Cutting a 12-site piece of the triangular lattice into fragments: lower bounds in the Hubbard model

The sites, with one orbital each, lie on a triangular grid:

 1   2       3   4
   5   6   7       8
         9  10  11
      12

The 16 nearest-neighbour bonds are 1–2, 3–4, 5–6–7, 9–10–11, 1–5, 2–5, 2–6, 3–7, 4–8, 6–9, 7–9, 7–10, 8–11 and 9–12. The Hamiltonian is H = −t Σ hᵢⱼ + U Σ nᵢ↑nᵢ↓, where hᵢⱼ = Σσ (c†ᵢσ cⱼσ + h.c.) hops along a bond. Here t = −1 and U = 6, so energies are in units of |t|.

We bound E₀, the lowest energy of this finite lattice model with 13 electrons, using interacting pieces of at most five sites.

Bounds are rounded outwards (lower ones down, upper ones up, after a tiny safety margin that can shift even round values). Gaps and percentages come from the printed numbers.

From above, the best determinant found gives −0.095 and a Lanczos vector of spin 1/2 over 731,808 determinants gives E₀ ≤ −1.779, with a hopping energy of −11.8. For a lower bound, put xᵢ = nᵢ − 1 and qᵢ = xᵢ²/2. Since Σxᵢ = 1, the on-site terms equal 6Σqᵢ + 3, and any multiple μ(Σxᵢ − 1) can be subtracted. If H is cut into pieces, E₀ is at least the sum of their lowest eigenvalues, each taken over all electron numbers N and spins S (Anderson's bound).

Start with the bonds. Each term is shared equally among those of the 16 pieces that contain it. Here μ = 3, which leaves a constant of 6. Like pieces share a row.

piece | how many | N, S | energy ≥
h₁₂ + 3q₁ + 2q₂ − (3/2)x₁ − x₂ | 3 | 2, 0 | −1.1249
h₂₅ + 2(q₂ + q₅) − (x₂ + x₅) | 1 | 2, 0 | −1.2361
h₂₆ + 2q₂ + (3/2)q₆ − x₂ − (3/4)x₆ | 4 | 2, 0 | −1.3142
h₃₄ + 3(q₃ + q₄) − (3/2)(x₃ + x₄) | 3 | 2, 0 or 3, 1/2 | −1.0001
h₃₇ + 3q₃ + (3/2)q₇ − (3/2)x₃ − (3/4)x₇ | 1 | 2, 0 | −1.2123
h₆₇ + (3/2)(q₆ + q₇) − (3/4)(x₆ + x₇) | 3 | 2, 0 | −1.3861
h₉,₁₂ + (3/2)q₉ + 6q₁₂ − (3/4)x₉ − 3x₁₂ | 1 | 2, 0 | −1.0634

So E₀ ≥ 6 − 3×1.1249 − 1.2361 − 4×1.3142 − 3×1.0001 − 1.2123 − 3×1.3861 − 1.0634 = −13.3019. The pieces' ground states disagree: ⟨q₉⟩ is 0.128 in {9, 12} but 0.162 in {7, 9} (the symmetry-averaged trial state has 0.107). Moving a little of a term to the piece where it contributes the higher energy raises the sum.

The next table tunes the shares, then adds a free-electron piece that spans the whole graph (its minimum is −Σ|one-electron levels|), and then lets overlapping pieces trade terms Sᵢ·Sⱼ, xᵢxⱼ and longer hops that cancel in the sum. Each entry has its own tuned μ. A piece that lies inside a larger one is dropped.

pieces | how many | sites in each | equal | tuned | free piece | trades | gap/hopping energy | seconds
bonds | 16 | 2 | −13.31 | −13.16 | −7.68 | −7.68 | 50% | 1.5
stars (a site and its neighbours) | 9 | 3–5 | −4.52 | −3.08 | −3.08 | −3.02 | 11% | 6.0
connected triples | 24 | 3 | −7.68 | −5.47 | −5.01 | −4.78 | 25% | 4.6
connected sets of four | 38 | 4 | −7.33 | −3.38 | −3.38 | −3.23 | 12% | 36

For the stars, the three steps remove 53%, 0% and 2% of the equal shares' gap.

Here is a whole certificate on the stars, with the shares from the column “tuned” rounded. Here μ = 0.95, which leaves a constant of 3.95. A piece's slack is its mean in the trial state less its bound.

piece | copies | N, S | energy ≥ | slack
h₁₂ + h₁₅ + 0.97h₂₅ + 0.76(h₂₆ + h₅₆) + 6q₁ + 5.63(q₂ + q₅) + 1.58q₆ − 0.95x₁ − 0.86(x₂ + x₅) + 0.05x₆ | 1 | 4, 0 | −1.574 | 0.113
0.03h₂₅ + 0.24(h₂₆ + h₅₆) + 0.2h₆₇ + 0.18h₆₉ − 0.02h₇₉ + 0.37(q₂ + q₅) + 2.43q₆ + 0.03(q₇ + q₉) − 0.09(x₂ + x₅) − 0.57x₆ − 0.02x₇ − 0.01x₉ | 1 | 5, 1/2 | −0.421 | 0.139
0.38h₃₄ + 0.36h₃₇ + 3.33q₃ + 0.61q₄ + 0.17q₇ − 0.25x₃ − 0.11x₄ − 0.09x₇ | 1 | 3, 1/2 | −0.425 | 0.110
0.62h₃₄ + 0.61h₄₈ + 0.96q₃ + 4.95q₄ + 1.1q₈ − 0.34x₃ − 0.7x₄ − 0.33x₈ | 1 | 3, 1/2 | −0.705 | 0.138
0.64h₃₇ + 0.54h₆₇ + 0.19h₆₉ + 0.44h₇₉ + 0.52h₇,₁₀ + 0.2h₉,₁₀ + 1.71q₃ + 0.96q₆ + 4.27q₇ + 1.03q₉ + 0.97q₁₀ − 0.36x₃ − 0.21x₆ − 0.78x₇ − 0.04x₉ − 0.09x₁₀ | 1 | 6, 1 | −1.068 | 0.264
0.39h₄₈ + 0.38h₈,₁₁ + 0.44q₄ + 3.73q₈ + 0.4q₁₁ − 0.14x₄ − 0.29x₈ − 0.13x₁₁ | 1 | 3, 1/2 | −0.418 | 0.091
0.26h₆₇ + 0.63h₆₉ + 0.54h₇₉ + 0.27h₇,₁₀ + 0.6h₉,₁₀ + h₉,₁₂ + 1.03q₆ + 1.45q₇ + 4.85q₉ + q₁₀ + 6q₁₂ − 0.22x₆ − 0.07(x₇ + x₁₀) − 0.91x₉ − 0.95x₁₂ | 1 | 5, 1/2 | −1.327 | 0.201
0.04h₇₉ + 0.21h₇,₁₀ + 0.2h₉,₁₀ + 0.33h₁₀,₁₁ + 0.08q₇ + 0.09q₉ + 2.79q₁₀ + 0.57q₁₁ + 0.01(x₇ + x₉) − 0.31x₁₀ − 0.09x₁₁ | 1 | 4, 1 | −0.363 | 0.095
0.62h₈,₁₁ + 0.67h₁₀,₁₁ + 1.17q₈ + 1.24q₁₀ + 5.03q₁₁ − 0.33x₈ − 0.48x₁₀ − 0.73x₁₁ | 1 | 4, 0 | −0.739 | 0.159

So E₀ ≥ 3.95 − 1.574 − 0.421 − 0.425 − 0.705 − 1.068 − 0.418 − 1.327 − 0.363 − 0.739 = −3.090. The slacks add up to 1.310, which is this certificate's gap up to rounding, and 20% of that lies in the piece on {3, 6, 7, 9, 10}. The best entry in the table of all the cuts gives −3.02 ≤ E₀ ≤ −1.779.